Raising a lower bound a few Pauli strings at a time: 8 electrons in 7 orbitals of hydroxylamine

Hydroxylamine (H₃NO, SMILES NO). Bond lengths in Å: N–O 1.43; N–H3, N–H4 1.02. We keep 8 electrons in 7 localized RHF/6-31G* orbitals, and freeze the other 10. Filled in the mean field: 1 = σ(N–O), 2 = σ(N–H3), 3 = σ(N–H4), 4 = sp(N). Empty: 5 = σ*(N–O), 6 = σ*(N–H3), 7 = σ*(N–H4).

We keep only the states in which each of the orbital pairs (1, 5), (2, 6) and (3, 7) holds one up and one down electron. Orbital 4 stays full. Each electron is then a qubit, which is 0 in the first orbital of its pair and 1 in the second. Qubits 1, 2 and 3 are the pairs' up electrons, and 4, 5 and 6 their down electrons. Leaving out states can only raise the energy, so a lower bound for these qubits is not one for the whole active space. In Pauli strings, with rounded coefficients in millihartree and without its constant or any very small terms, H is defined as the average of this sum and its image under the exchange of qubits 1 ↔ 4, 2 ↔ 5 and 3 ↔ 6:
18 X1 − 844 Z1 − 13 X2 − 942 Z2 − 13 X3 − 942 Z3 + 80 X1X2 + 4 X1Z2 − 2 Y1Y2 − 16 Z1X2 + 80 X1X3 + 4 X1Z3 − 2 Y1Y3 − 16 Z1X3 + 202 X1X4 − 46 X1Z4 + 18 Z1Z4 + 109 X1X5 + 10 X1Z5 − 26 Z1X5 + 109 X1X6 + 10 X1Z6 − 26 Z1X6 + 86 X2X3 + 6 X2Z3 + 6 Z2X3 + 2 Z2Z3 + 171 X2X5 + 42 X2Z5 + 19 Z2Z5 + 116 X2X6 + 7 X2Z6 + 7 Z2X6 + 171 X3X6 + 42 X3Z6 + 19 Z3Z6

E₀ is the lowest eigenvalue of this H. Its energy is linear in the moments, the expectation values of Pauli strings. As H is real, we can take the state to be real, so that strings with an odd number of Y's have moment zero. We also average the state over the exchange, so that a string and its image have the same moment. Minimizing ⟨H⟩ over all values of the moments that meet a chosen set of necessary conditions is a semidefinite program, and gives a lower bound (the moment or sum-of-squares hierarchy, or bootstrap).

The conditions that we impose are:
- Box bounds: every moment is within ±1.
- The square O†O has ⟨O†O⟩ ≥ 0 for every real combination O of the operators in a chosen basis, so that their moment matrix ⟨A†B⟩ is positive semidefinite. The basis can hold 1 and any string on one or two qubits, times i if it has an odd number of Y's. Products follow from X² = Y² = Z² = 1, XY = iZ, YZ = iX and ZX = iY. A moment enters the program when it first appears in H or in a condition, so a larger basis can bring new unknowns. So we test a candidate on the known part of its matrix, leaving out the operators whose products with it are new moments.

This H is small enough to diagonalize, so we do that first. To make a trial state, we take the main kets of the exact lowest state, and optimize and round their amplitudes. This trial state, which we don't normalize, gives an upper bound. Its kets give the qubits in order, with Z = 1 on 0 and Z = −1 on 1.
ψ = 500|000000⟩ − 57|100100⟩ − 43|010010⟩ − 43|001001⟩ − 12|010100⟩ − 12|001100⟩ − 12|100010⟩ − 12|001010⟩ − 12|100001⟩ − 12|010001⟩ − 6|011000⟩ + 6|110110⟩ + 6|101101⟩ − 6|000011⟩ − 5|110000⟩ − 5|101000⟩ − 5|000110⟩ − 5|000101⟩ + 4|011011⟩ + 3|100000⟩ + 3|000100⟩ + 2|101110⟩ + 2|011110⟩ + 2|110101⟩ + 2|011101⟩ + 2|110011⟩ + 2|101011⟩
Its energy is U ≈ −2733.418, and its correlation energy, counted from its first ket, is 63. By the gap we mean U minus the lower bound, and by a gain or loss a rise or fall of the lower bound. We also use E₀ to judge our progress and decide when to stop.

We start with these operators in the basis:
Basis: 1, X1, Z1, X2, Z2, X3, Z3, X4, Z4, X5, Z5, X6, Z6
The bound is then −3309.

At each step we look for single operators or small groups that would rule out the current minimizer, and shortlist them, mainly by cheap estimates that use ψ. We try each candidate by solving again, and keep the one that raises the bound most per operator. Those that we show or work through are picked afterwards: the winner, and a sample that favours large gains and violations. Choices are made before rounding, and ties or very near ties are broken arbitrarily. Gains, losses and computed bounds follow from the rounded gaps, so a very small gain or loss shows as zero. Moments, matrix entries, weights and other diagnostics are each rounded from unrounded values, so they can disagree in the last digits, or show as zero when small. Numbers are computed in floating point unless they are called proved. Proved bounds are rounded outwards, and the windows between them come from the printed numbers, as do percentages. By the minimizer we mean the optimal moments, taken near their analytic centre if they aren't unique.

In tables, O combines the new operators, and perhaps some already in the basis, so that its square has a negative average at the minimizer.

Steps 1 and 2, showing only what we keep:
step | gap | add | O | ⟨O†O⟩ | in ψ | gain
1 | 576 | iY1Z2 | X1 − X2 + iY1Z2 | −3.0 | 1.0 | 203
2 | 373 | X3X6 | Z3 − X3X6 − 1.4 | −1.6 | 0.74 | 148

The dual solution is a certificate: it writes ⟨H⟩ as the bound plus nonnegative terms, such as weighted squares. A term's slack is its value in ψ, so the slacks add up to the gap and show where the bound, or ψ, falls short. In a tight certificate, an operator's square can therefore have a large weight only if the operator nearly annihilates ψ. A certificate's split into squares isn't unique, so squares that we quote in different places can come from different splits. If a square averages to −v at the minimizer, forcing it up to zero should raise the bound by about kv²/2, where k is its stiffness. A new operator often gains more than that, since it allows other squares too. One extra solve gives the stiffness of every square: 1/k = gᵀ(∇²Φ)⁻¹g, where g is the gradient of that average with respect to the independent moments, and Φ = −μ Σ log det is the interior-point solver's barrier, summed over the blocks and scalar inequalities, at the central path's point with μ = gap/200.

Step 3. The gap is 225.1. We try 30 candidates, and show 9.
The off-diagonal moments that lower the minimizer's energy most, relative to ψ, are ⟨X2X5⟩ = −0.93 (−0.17 in ψ; coefficient 171 in ⟨H⟩, counting every term with this moment), ⟨X2X6⟩ = −0.85 (−0.04 in ψ; coefficient 116 in ⟨H⟩), ⟨X1X4⟩ = −0.44 (−0.22 in ψ; coefficient 202 in ⟨H⟩) and ⟨X1X6⟩ = −0.28 (−0.04 in ψ; coefficient 109 in ⟨H⟩).
add | lowest eigenvector of the enlarged matrix | eigenvalue −v | eigenvector's square in ψ | k | kv²/2 | gain
iY2 | 0.7 X2 + 0.5 iY2 + 0.3 X6 + 0.3 X5 + … | −0.46 | 0.19 | 3400 | 360 | 147.1
iY1Z3 | 0.6 iY1Z3 − 0.6 X3 + 0.3 X1 − 0.2 iY1Z2 + … | −0.67 | 0.50 | 12 | 2.7 | 9.1
iZ1Y3 | 0.6 iZ1Y3 − 0.5 X1 + 0.5 X3 − 0.3 iY1Z2 + … | −0.70 | 0.19 | 18 | 4.4 | 26.2
iY1X5, iY3X5 | 0.7 Z3 + 0.6 iY3X5 − 0.4 iY1X5 − 0.2 Z1 + … | −0.63 | 0.45 | 34 | 6.7 | 29.8
iZ2Y3 | 0.6 iZ2Y3 − 0.5 iY1Z2 + 0.5 X3 − 0.3 X1 + … | −0.66 | 0.15 | 19 | 4.1 | 23.0
X2X5 | 0.5 X2X5 − 0.3 Z2 − 0.3 Z5 + 0.7 + … | −0.43 | 0.16 | 1900 | 176 | 68.0
iX2Y5 | 0.8 Z5 + 0.5 iX2Y5 − 0.2 Z1 − 0.1 + … | −0.47 | 0.16 | 1500 | 166 | 80.8
X2Z5 | 0.7 X2 − 0.5 X2Z5 + 0.5 X5 − 0.07 + … | −0.35 | 0.17 | 2600 | 159 | 63.4
iY2X5 | 0.8 Z2 + 0.5 iY2X5 − 0.2 Z4 − 0.1 + … | −0.47 | 0.16 | 1500 | 166 | 80.9
We keep iY2. To see why iY2 and X2 go together, note that iY2|000000⟩ = −X2|000000⟩. So this ket of ψ is annihilated by iY2 + X2. Its square averages to 0.035 in ψ, against 1.0 for iY2 alone. The new certificate has iY2 in the square of X2 + 0.91 iY2 + 0.36 X5 + 0.21 X6 + …, with weight 240.

Step 4. The gap is 78.0. We try 29 candidates, and show 8.
Terms with most slack, taking at most one from each block: the square of X1 + 0.75 iY1Z2 + 0.58 X4 + 0.57 X2 + … with weight 158 has 42.
Off the diagonal, the energy is lowered most by ⟨X1X4⟩ = −0.57 (−0.22 in ψ; coefficient 202 in ⟨H⟩), ⟨X2X5⟩ = −0.35 (−0.17 in ψ; coefficient 171 in ⟨H⟩), ⟨X1X6⟩ = −0.32 (−0.04 in ψ; coefficient 109 in ⟨H⟩) and ⟨X2X6⟩ = −0.20 (−0.04 in ψ; coefficient 116 in ⟨H⟩).
The minimizer has ⟨X1X4⟩ = −0.57 (−0.22 in ψ; coefficient 202 in ⟨H⟩) and ⟨Z1⟩ = 0.97. For O = X1 + 0.9 iY1 + 0.5 X4,
⟨O†O⟩ = 2.06 − 1.8⟨Z1⟩ + ⟨X1X4⟩ = 2.06 − 1.75 − 0.57 = −0.26, against 0.088 in ψ.
Adding iY1 would give the enlarged matrix the lowest eigenvalue −0.15, whose eigenvector's square has stiffness 3700, which suggests a gain of 42. It gains 63.3.
Other candidates:
add | eigenvector | −v | in ψ | k | kv²/2 | gain
iY1, iY3 | 0.6 iY1 − 0.6 iY3 + 0.4 X1 − 0.4 X3 + … | −0.66 | 0.076 | 27 | 5.9 | 73.9
iY5, iZ4Y5 | 0.8 iY5 + 0.5 X5 − 0.4 iZ4Y5 + 0.2 X2 + … | −0.029 | 0.027 | 35000 | 15 | 22.2
iY1X3 | 0.8 Z3 + 0.5 iY1X3 − 0.2 Z1 − 0.1 Z6 + … | −0.58 | 0.27 | 19 | 3.2 | 4.0
iZ1Y3 | 0.6 X1 − 0.6 iZ1Y3 − 0.4 X3 + 0.3 iY1Z2 + … | −0.63 | 0.16 | 23 | 4.6 | 3.9
iX1Y4 | 0.8 Z4 + 0.4 iX1Y4 − 0.3 Z2 − 0.2 + … | −0.21 | 0.048 | 1500 | 33 | 40.5
iX4Y6 | 0.8 Z4 + 0.5 iX4Y6 − 0.3 Z6 − 0.2 Z2 + … | −0.56 | 0.29 | 19 | 3.0 | 3.3
iZ5Y6 | 0.5 Z3 − 0.5 Z6 + 0.5 X6 + 0.4 iZ5Y6 + … | −0.038 | 0.029 | 190 | 0.1 | 0.5
We keep iY1. Note that iY1|000000⟩ = −X1|000000⟩. So this ket of ψ is annihilated by iY1 + X1. Its square averages to 0.057 in ψ, against 1.0 for iY1 alone. The new certificate has iY1 in the square of X1 + 0.96 iY1 + 0.26 X4 − 0.21 Z1 + …, with weight 384.

Step 5. The gap is 14.70. We try 30 candidates, and show 9.
Terms with most slack: the square of X1 + 0.95 iY1 + 0.74 X2 + 0.69 iY2 + … with weight 194 has 6.2; 2.0(1 − ⟨Y1Y3⟩) has 1.9.
(a) The minimizer has ⟨Y1Y3⟩ = 1 (0.03 in ψ; coefficient −2 in ⟨H⟩) and ⟨Z3⟩ = 0.98. For O = iY3 − 0.7 iY1 + 0.7 X3,
⟨O†O⟩ = 1.98 − 1.4⟨Y1Y3⟩ − 1.4⟨Z3⟩ = 1.98 − 1.40 − 1.37 = −0.79, against 0.56 in ψ.
Adding iY3 would bring in the new moments ⟨Y2Y3⟩ and ⟨Y1Z2Y3⟩, and give eigenvalue −0.60 and stiffness 110, so we expect 20, except that a gain can't exceed the gap. It gains 10.61.
(b) The minimizer has ⟨Z1⟩ = 0.96. For O = X1 + 0.7 iY1 − 0.7 iZ1Y3,
⟨O†O⟩ = 1.98 − 1.4⟨Z1⟩ − 1.4⟨Y1Y3⟩ = 1.98 − 1.34 − 1.40 = −0.76, against 0.58 in ψ.
Adding iZ1Y3 would bring in the new moments ⟨Z1Y2Y3⟩ and ⟨Z1Z3X6⟩, and give eigenvalue −0.64 and stiffness 99, so we expect 20, except that a gain can't exceed the gap. It gains 3.05.
Gains from other candidates: X1Z3 and Z1X3 → 2.26; iY1Z3 → 2.16; X1X4 → 1.68; X3Z4 → 1.49; iX4Y6 and iY4X6 → 2.28; iY4X6 → 2.04; iY4Z6 → 1.92.
We keep iY3. Note that iY3|000000⟩ = −X3|000000⟩. So this ket of ψ is annihilated by iY3 + X3. Its square averages to 0.035 in ψ, against 1.0 for iY3 alone. The new certificate has iY3 in the square of X3 + 0.98 iY3 + 0.18 X6 + 0.06 X5 + …, with weight 437.

Step 6. The gap is 4.09. We try 29 candidates, and show 9.
Terms with most slack: the square of X1 + 0.95 iY1 − 0.46 Z1 + 0.97 + … with weight 43 has 1.9.
The minimizer has ⟨Z1Z4⟩ = 0.87 (0.99 in ψ), ⟨Z1⟩ = 0.966 and ⟨X1X4⟩ = −0.24. For O = Z1 + Z4 − 0.5 X1X4 − 2,
⟨O†O⟩ = 6.25 + 2⟨Z1Z4⟩ − 8⟨Z1⟩ + 2⟨X1X4⟩ = 6.25 + 1.74 − 7.73 − 0.48 = −0.22, against 0.021 in ψ.
Adding X1X4 would bring in 6 new moments, and give eigenvalue −0.038 and stiffness 9000, so we expect 6.5, except that a gain can't exceed the gap. It gains 1.86.
Gains from other candidates: X1Z4 → 1.85; X1Z4 and iY1Z4 → 1.90; Z1X4 and iZ1Y4 → 1.94; Z1Z4 → 1.07; X2X5 → 1.15; iX2Y5 → 0.03; iY2Z5 → 0.07; Z2Z5 → 0.72.
We keep X1X4.

Step 7. The gap is 2.234. We try 29 candidates, and show 7.
The minimizer has ⟨Z2Z5⟩ = 0.917 (0.99 in ψ), ⟨Z2⟩ = 0.979 and ⟨X2X5⟩ = −0.19. For O = X2 + 0.5 iY2 − 0.5 X2Z5 + 0.2 X5,
⟨O†O⟩ = 1.54 − 2⟨Z2⟩ + 0.4⟨X2X5⟩ + 0.5⟨Z2Z5⟩ = 1.540 − 1.958 − 0.076 + 0.459 = −0.035, against 0.0048 in ψ.
Adding X2Z5 would bring in 11 new moments, and give eigenvalue −0.022 and stiffness 16000, so we expect 3.9, except that a gain can't exceed the gap. It gains 1.162.
Other candidates:
add | eigenvector | −v | in ψ | k | kv²/2 | gain
X2Z3, iY2Z3 | 0.5 iY2 − 0.5 iY2Z3 + 0.5 X2 − 0.5 X2Z3 + … | −0.017 | 0.0004 | 360 | 0.052 | 0.053
iY2Z3 | 0.8 iY2 + 0.6 X2 − 0.2 iY2Z3 + 0.1 X5 + … | −0.0029 | 0.0018 | 5600 | 0.024 | 0.053
X2X5 | 0.4 Z2 + 0.4 Z5 − 0.1 X2X5 − 0.8 + … | −0.022 | 0.0028 | 15000 | 3.6 | 1.147
iX3Y6 | 0.7 X3X6 + 0.6 iX3Y6 + 0.3 X1X4 + 0.1 Z6 + … | −0.16 | 0.15 | 0.48 | 0.006 | 0.010
iY3X6 | 0.7 X3X6 + 0.6 iY3X6 + 0.3 X1X4 + 0.1 Z3 + … | −0.16 | 0.15 | 0.48 | 0.006 | 0.010
Z4Z6 | 0.7 Z4Z6 − 0.4 Z4 − 0.4 Z6 − 0.2 X1X4 + … | −0.059 | 0.064 | 3.3 | 0.006 | 0.011
We keep X2Z5. Note that X2Z5|000000⟩ = X2|000000⟩. So this ket of ψ is annihilated by X2Z5 − X2. Its square averages to 0.035 in ψ, against 1.0 for X2Z5 alone. The new certificate has X2Z5 in the square of X2 + 0.54 iY2 − 0.45 X2Z5 + 0.17 X5 + …, with weight 41.

Step 8. The gap is 1.072. We try 30 candidates, and show 11.
Terms with most slack: the square of X2 + 0.98 X3 + 0.92 iY3 + 0.91 iY2 + … with weight 238 has 0.32.
(a) The minimizer has ⟨Z2X3X6⟩ = −0.32 (−0.17 in ψ; coefficient 0 in ⟨H⟩) and ⟨Z3⟩ = 0.982. For O = X3X6 + iX3Y6 + 0.3 Z2,
⟨O†O⟩ = 2.09 − 2⟨Z3⟩ + 0.6⟨Z2X3X6⟩ = 2.090 − 1.964 − 0.192 = −0.066, against 0.025 in ψ.
Adding iX3Y6 would bring in 4 new moments, and give eigenvalue −0.15 and stiffness 4.1, so we expect 0.046. It gains 0.048.
(b) The minimizer has ⟨Z2X3X5⟩ = −0.110 (−0.05 in ψ; coefficient 0 in ⟨H⟩), ⟨Z2⟩ = 0.982 and ⟨X2X6⟩ = −0.047. For O = X3 + iY3 + Z2X5 − 0.9 X5,
⟨O†O⟩ = 3.81 − 2⟨Z3⟩ + 2⟨Z2X3X5⟩ − 1.8⟨X2X6⟩ − 1.8⟨Z2⟩ = 3.810 − 1.964 − 0.220 + 0.085 − 1.768 = −0.057, against 0.062 in ψ.
Adding Z2X5 would bring in the new moment ⟨Y2Y5⟩, and give eigenvalue −0.043 and stiffness 710, so we expect 0.66. It gains 0.138.
Gains from other candidates: iY6 → 0.036; iX1Y4 → 0.037; iZ2Y3 → 0.072; Z2Z3 → 0.052; Z2Z6 → 0.034; iY3X6 → 0.048; X4Z5 → 0.033; iY4Z5 → 0.034; Z5X6 → 0.077.
We keep Z2X5. The new certificate has Z2X5 in the square of X2 + iY2 + 0.11 Z2X5 + 0.07 X5 + …, with weight 360, and its cross terms with Z2X5 supply 76 of the coefficient 171 of ⟨X2X5⟩ in ⟨H⟩.

Step 9. The gap is 0.934. We try 29 candidates, and show 7.
add | eigenvector | −v | in ψ | k | kv²/2 | gain
iY2Z3 | 0.8 iY2 + 0.5 X2 − 0.3 iY2Z3 + 0.09 X5 + … | −0.0073 | 0.0028 | 3000 | 0.080 | 0.070
iZ2Y3 | 0.8 iY3 + 0.5 X3 − 0.3 iZ2Y3 + 0.1 X5 + … | −0.0074 | 0.0027 | 3100 | 0.085 | 0.059
Z2Z3 | 0.7 Z2 − 0.6 Z2Z3 + 0.2 Z3 − 0.3 + … | −0.047 | 0.013 | 92 | 0.10 | 0.055
iY3Z5 | 0.8 iY3 + 0.6 X3 − 0.2 iY3Z5 + 0.1 X2Z5 + … | −0.0037 | 0.0029 | 4000 | 0.027 | 0.028
iX3Y6 | 0.6 X3X6 + 0.5 iX3Y6 + 0.3 Z2 + 0.3 Z5 + … | −0.17 | 0.077 | 2.5 | 0.036 | 0.053
iY3X6 | 0.6 X3X6 + 0.5 iY3X6 + 0.3 Z5 + 0.3 Z2 + … | −0.17 | 0.077 | 2.5 | 0.036 | 0.053
Z5Z6 | 0.7 Z5 − 0.6 Z5Z6 + 0.2 Z6 − 0.3 + … | −0.047 | 0.013 | 91 | 0.10 | 0.055
We keep iY2Z3.

Step 10. The gap is 0.864. We try 29 candidates, and show 10.
(a) The minimizer has ⟨Z1X3X6⟩ = −0.34 (−0.16 in ψ; coefficient 0 in ⟨H⟩), ⟨Z1⟩ = 0.97, ⟨Z3⟩ = 0.98 and ⟨X3X6⟩ = −0.17. For O = X3 + 0.9 iY3 + 0.9 Z1X6 − 0.6 X6,
⟨O†O⟩ = 2.98 − 1.8⟨Z3⟩ + 1.8⟨Z1X3X6⟩ − 1.2⟨X3X6⟩ − 1.08⟨Z1⟩ = 2.98 − 1.76 − 0.61 + 0.20 − 1.05 = −0.24, against 0.070 in ψ.
Adding Z1X6 would bring in 10 new moments, and give eigenvalue −0.082 and stiffness 6.1, so we expect 0.021. It gains 0.013.
(b) The minimizer has ⟨X1X3X4X6⟩ = −0.71 (0.04 in ψ; coefficient 0 in ⟨H⟩). For O = X1X4 + 0.8 iY1X4 + 0.6 X3X6,
⟨O†O⟩ = 2 − 1.6⟨Z1⟩ + 1.2⟨X1X3X4X6⟩ = 2.00 − 1.55 − 0.85 = −0.40, against 0.50 in ψ.
Adding iY1X4 would bring in 4 new moments, and give eigenvalue −0.27 and stiffness 0.27, so we expect 0.010. It gains 0.049.
Gains from other candidates: X1Z2 → 0.010; X1Z3 and iY1Z3 → 0.032; iX1Y4 → 0.046; X1Z6 and iY1Z6 → 0.013; Z2Z4 → 0.021; Z3Z4 → 0.013; iX3Y6 → 0.015; iY3X6 → 0.016.
We keep iY1X4.

Step 11. The gap is 0.815. We try 29 candidates, and show 8.
add | eigenvector | −v | in ψ | k | kv²/2 | gain
iY4 | 0.6 X1 + 0.6 X4 + 0.4 iY1 + 0.4 iY4 + … | −0.0036 | 0.00036 | 27000 | 0.17 | 0.110
iZ1Y4 | 0.7 X1 + 0.6 iY1 + 0.3 X4 + 0.2 iZ1Y4 + … | −0.00079 | 0.00077 | 63000 | 0.020 | 0.056
X1Z5, iY1Z5 | 0.5 X1Z5 + 0.5 iY1Z5 − 0.4 X2Z5 − 0.3 iY2 + … | −0.0063 | 0.0029 | 570 | 0.011 | 0.014
X2Z3 | 0.6 X2Z3 − 0.5 X2Z5 + 0.5 iY2Z3 − 0.3 iY2 + … | −0.011 | 0.0037 | 110 | 0.007 | 0.001
Z2X4 | 0.5 X5 − 0.5 Z2X5 − 0.4 X2Z5 + 0.2 Z2X4 + … | −0.00092 | 0.0042 | 11000 | 0.005 | 0.006
iY2Z5 | 0.6 iY2Z5 − 0.4 X1 + 0.4 X2Z5 − 0.4 iY1 + … | −0.012 | 0.0033 | 300 | 0.022 | 0.042
iX3Y6 | 0.6 X3X6 + 0.6 iX3Y6 + 0.3 Z4 + 0.3 Z1 + … | −0.021 | 0.010 | 21 | 0.005 | 0.009
iY3X6 | 0.6 X3X6 + 0.6 iY3X6 + 0.3 Z1 + 0.3 Z4 + … | −0.021 | 0.010 | 20 | 0.004 | 0.010
We keep iY4. Note that iY4|000000⟩ = −X4|000000⟩. So this ket of ψ is annihilated by iY4 + X4. Its square averages to 0.057 in ψ, against 1.0 for iY4 alone. The new certificate has iY4 in the square of X4 + 0.96 iY4 + 0.27 X1 + 0.3 + …, with weight 298.

Step 12. The gap is 0.705. We try 29 candidates, and show 7.
Terms with most slack: the square of X4 + 0.86 iY4 + 0.79 X3 + 0.72 X2 + … with weight 201 has 0.23.
add | eigenvector | −v | in ψ | k | kv²/2 | gain
iY5 | 0.6 iY2 + 0.6 iY5 + 0.3 X2Z5 + 0.3 Z2X5 + … | −0.0072 | 0.0014 | 3700 | 0.10 | 0.026
X1Z2 | 0.5 X1Z2 + 0.5 iY1Z2 − 0.5 X2Z5 − 0.3 iY2 + … | −0.0057 | 0.0033 | 540 | 0.009 | 0.011
iY1Z4 | 0.7 iY1 + 0.5 X1 + 0.4 X4 − 0.3 iY1Z4 + … | −0.00087 | 0.00024 | 120000 | 0.045 | 0.102
iZ1Y4 | 0.7 iY4 + 0.5 X4 + 0.4 X1 − 0.3 iZ1Y4 + … | −0.00088 | 0.00028 | 120000 | 0.046 | 0.102
iX3Y6 | 0.6 X3X6 + 0.5 iX3Y6 + 0.3 Z1 + 0.3 Z4 + … | −0.044 | 0.0089 | 16 | 0.015 | 0.011
X3Z6 | 0.8 X3 + 0.5 iY3 − 0.3 X3Z6 + 0.1 X6 + … | −0.00088 | 0.0015 | 560000 | 0.22 | 0.047
iY3X6 | 0.6 X3X6 + 0.5 iY3X6 + 0.3 Z4 + 0.3 Z1 + … | −0.044 | 0.0089 | 15 | 0.015 | 0.012
We keep iY1Z4. The new certificate has iY1Z4 in the square of X4 + 0.95 iY4 − 0.2 iY1Z4 + 0.12 X1 + …, with weight 323.

Step 13. The gap is 0.603. We try 29 candidates, and show 8.
Off the diagonal, the energy is lowered most by ⟨X1X4⟩ = −0.2253 (−0.2233 in ψ; coefficient 202 in ⟨H⟩), ⟨X3X6⟩ = −0.1713 (−0.1689 in ψ; coefficient 171 in ⟨H⟩), ⟨X2Z5⟩ = −0.010 (0.000 in ψ; coefficient 42 in ⟨H⟩) and ⟨X3Z6⟩ = −0.009 (0.000 in ψ; coefficient 42 in ⟨H⟩).
add | eigenvector | −v | in ψ | k | kv²/2 | gain
iY6, Z3X6 | 0.8 X6 + 0.5 iY6 − 0.3 Z3X6 + 0.1 X3 + … | −0.00063 | 0.0018 | 610000 | 0.12 | 0.115
iZ1Y4 | 0.5 X1 − 0.5 X4 − 0.4 iZ1Y4 + 0.4 iY1Z4 + … | −0.0010 | 0.00069 | 98000 | 0.049 | 0.036
Z1X6 | 0.6 X3 + 0.6 iY3 + 0.4 Z1X6 − 0.3 X6 + … | −0.017 | 0.010 | 160 | 0.023 | 0.014
iY2Z5 | 0.6 iY2Z5 − 0.4 X1 − 0.4 iY1 + 0.4 X2Z5 + … | −0.011 | 0.0030 | 280 | 0.017 | 0.037
X3Z4, iY3Z4 | 0.6 X3Z4 + 0.6 iY3Z4 − 0.3 X3 − 0.3 iY3 + … | −0.012 | 0.0023 | 490 | 0.035 | 0.032
iX3Y6 | 0.6 X3X6 + 0.5 iX3Y6 + 0.4 Z1 + 0.4 Z4 + … | −0.053 | 0.0080 | 18 | 0.025 | 0.015
iY3X6 | 0.6 X3X6 + 0.5 iY3X6 + 0.4 Z4 + 0.4 Z1 + … | −0.053 | 0.0080 | 18 | 0.025 | 0.015
iY4Z6 | 0.8 iY4 + 0.6 X4 − 0.2 iY4Z6 + 0.08 X1 + … | −0.0015 | 0.0011 | 14000 | 0.016 | 0.018
We keep iY6 and Z3X6.

Step 14. The gap is 0.488. We try 29 candidates, and show 10.
Terms with most slack: the square of X2 + 0.94 iY2 + 0.89 X3 + 0.78 iY3 + … with weight 206 has 0.21.
add | eigenvector | −v | in ψ | k | kv²/2 | gain
iY5 | 0.6 iY5 − 0.4 Z3X6 + 0.3 Z2X5 + 0.3 iY2 + … | −0.011 | 0.0020 | 830 | 0.050 | 0.066
Z1Z3 | 0.7 Z1 − 0.5 Z1Z3 + 0.3 Z3 − 0.4 + … | −0.013 | 0.0031 | 540 | 0.046 | 0.019
iY2Z5 | 0.6 iY2Z5 − 0.5 X1 − 0.4 iY1 + 0.3 X2Z5 + … | −0.0093 | 0.0017 | 520 | 0.022 | 0.037
iZ2Y5 | 0.6 iZ2Y5 + 0.4 Z2X5 − 0.3 iY4 + 0.3 X6 + … | −0.013 | 0.0014 | 740 | 0.063 | 0.074
X3Z4 | 0.7 X6 + 0.4 X3Z4 + 0.4 iY6 − 0.3 Z3X6 + … | −0.020 | 0.010 | 90 | 0.018 | 0.014
iY3Z4 | 0.6 Z3X6 − 0.6 X6 + 0.4 iY3Z4 − 0.2 iY3 + … | −0.016 | 0.010 | 130 | 0.017 | 0.035
iX3Y6 | 0.6 X3X6 + 0.5 iX3Y6 + 0.3 Z4 + 0.3 Z1 + … | −0.046 | 0.0053 | 25 | 0.026 | 0.015
X3Z6 | 0.6 iY2 − 0.5 X3Z6 + 0.3 X2Z5 + 0.3 X3 + … | −0.010 | 0.0021 | 420 | 0.021 | 0.073
iY3X6 | 0.6 X3X6 + 0.5 iY3X6 + 0.3 Z4 + 0.3 Z1 + … | −0.048 | 0.0045 | 20 | 0.023 | 0.016
Z4X6 | 0.6 X3 + 0.6 iY3 + 0.4 Z4X6 − 0.2 X6 + … | −0.016 | 0.010 | 120 | 0.015 | 0.017
We keep iZ2Y5. The new certificate has iZ2Y5 in the square of iZ2Y5 + 0.89 Z2X5 + 0.3 iY2 + 0.15 X6 + …, with weight 20.

Step 15. The gap is 0.414. We try 29 candidates, and show 6.
add | eigenvector | −v | in ψ | k | kv²/2 | gain
iZ3Y4 | 0.7 iY4 + 0.5 X4 + 0.3 X6 − 0.2 iZ3Y4 + … | −0.0018 | 0.0010 | 19000 | 0.031 | 0.029
Z3Z4 | 0.7 Z4 − 0.5 Z3Z4 + 0.2 Z3 − 0.4 + … | −0.011 | 0.0048 | 500 | 0.030 | 0.014
iX3Y6 | 0.6 X3X6 + 0.5 iX3Y6 + 0.3 Z1 + 0.3 Z4 + … | −0.044 | 0.0044 | 26 | 0.025 | 0.013
X3Z6 | 0.5 X2 − 0.4 X3Z6 + 0.3 iY2 + 0.3 Z3X6 + … | −0.0023 | 0.00079 | 5800 | 0.015 | 0.044
iY3X6 | 0.6 X3X6 + 0.5 iY3X6 + 0.3 Z4 + 0.3 Z1 + … | −0.044 | 0.0042 | 24 | 0.023 | 0.014
iZ3Y6 | 0.5 iZ3Y6 + 0.5 Z3X6 − 0.3 iY6 + 0.3 iY2 + … | −0.0026 | 0.00049 | 14000 | 0.047 | 0.063
We keep iZ3Y6. The new certificate has iZ3Y6 in the square of X3 + 0.94 iY3 − 0.24 iZ3Y6 + 0.16 iY6 + …, with weight 377.

With 16 operators added, the bound is −2733.769 and the gap is 0.351. We stop here, because little is left to gain in this way.

Putting every allowed operator into the basis would leave a gap of 0.246.

To see which of the first 14 choices still matter, we take each out of the final basis in turn:
operators | gain when added | loss if removed now
iY1Z2 | 203 | 0.012
X3X6 | 148 | 0.013
iY2 | 147.1 | 1.835
iY1 | 63.3 | 0.155
iY3 | 10.61 | 0.111
X1X4 | 1.86 | 0.007
X2Z5 | 1.162 | 0.017
Z2X5 | 0.138 | 0.079
iY2Z3 | 0.070 | 0.043
iY1X4 | 0.049 | 0.044
iY4 | 0.110 | 0.132
iY1Z4 | 0.102 | 0.098
iY6, Z3X6 | 0.115 | 0.206
iZ2Y5 | 0.074 | 0.044

A cheaper search takes the candidate with the highest score per operator at each step, without trying the others. Let −v be the lowest eigenvalue that the candidate's block would have at the minimizer, and s the average in ψ of that eigenvector's square. From the same start, each score picks up to 14 operators, and stops sooner if it finds no candidate that fits. These are its picks, and the gap after each:
By the violation v: iX1Y2 → 528; iZ1Y3 → 355; iY2X5 → 219.4; iY1X4 → 136.7; iY1X2 → 107.0; iX1Y3 → 80.1; iX1Y4 → 71.8; iX2Y5 → 64.3; iY2Z3 → 59.0; iY3Z4 and iZ3Y4 → 54.4; iY3 → 10.76; Z3Z6 → 9.83; iY1 → 6.15.
By the relative violation v/(v + s): iX1Y4 → 401; iY1X4 → 398; iX2Y5 → 292.4; iY2X5 → 291.2; X2Z5 → 290.9; iX3Y6 → 167.9; iY3X6 → 166.7; X3Z6 → 166.6; iX1Y2 → 137.5; X1Z2 → 137.5; X1X4 → 137.5; X1X2 → 134.2; Z2X3 → 126.1; X2Z3 → 123.5.
By their product v²/(v + s): iX1Y2 → 528; iZ1Y3 → 355; iX2Y5 → 223.0; iY1X4 → 137.5; iX1Y4 → 134.9; iY1X2 → 97.5; iY1X3 → 68.0; iY2X5 → 61.8; X1Z4 → 59.5; iY3 → 11.97; X1Z6 → 11.37; iY2 → 4.76; Z3Z6 → 4.10; iY1Z3 → 4.00.
The search above left 0.488 after 14 operators.

The sum-of-squares certificate for the conditions that we chose, rounded to rational numbers and verified in exact arithmetic, proves E₀ ≥ −2733.770. These are some of its main squares:
weight | operator | slack
454 | X3 + 0.94 iY3 + 0.22 iY6 − 0.2 iZ3Y6 + … | 0.102
437 | X2 + 0.99 iY2 + 0.17 Z2X5 + 0.1 X4 + … | 0.100
374 | X4 + 0.93 iY4 + 0.26 X1 + 0.2 iY1 + … | 0.074
43 | X1 + 0.83 iY1 − 0.32 Z4 + 0.41 + … | 0.057
28 | Z2X5 + 0.96 iZ2Y5 + 0.14 iY2 − 0.05 iY3 + … | 0.008
7.1 | iY6 + 0.91 X6 + 0.78 Z3X6 + 0.7 iZ3Y6 + … | 0.004

With the trial state, we have proved −2733.770 ≤ E₀ ≤ −2733.418, a window of 0.352, or 0.56% of ψ's correlation energy. Our earlier diagonalization gave E₀ ≈ −2733.664, so the lower bound is off by 0.106 and the upper by 0.246.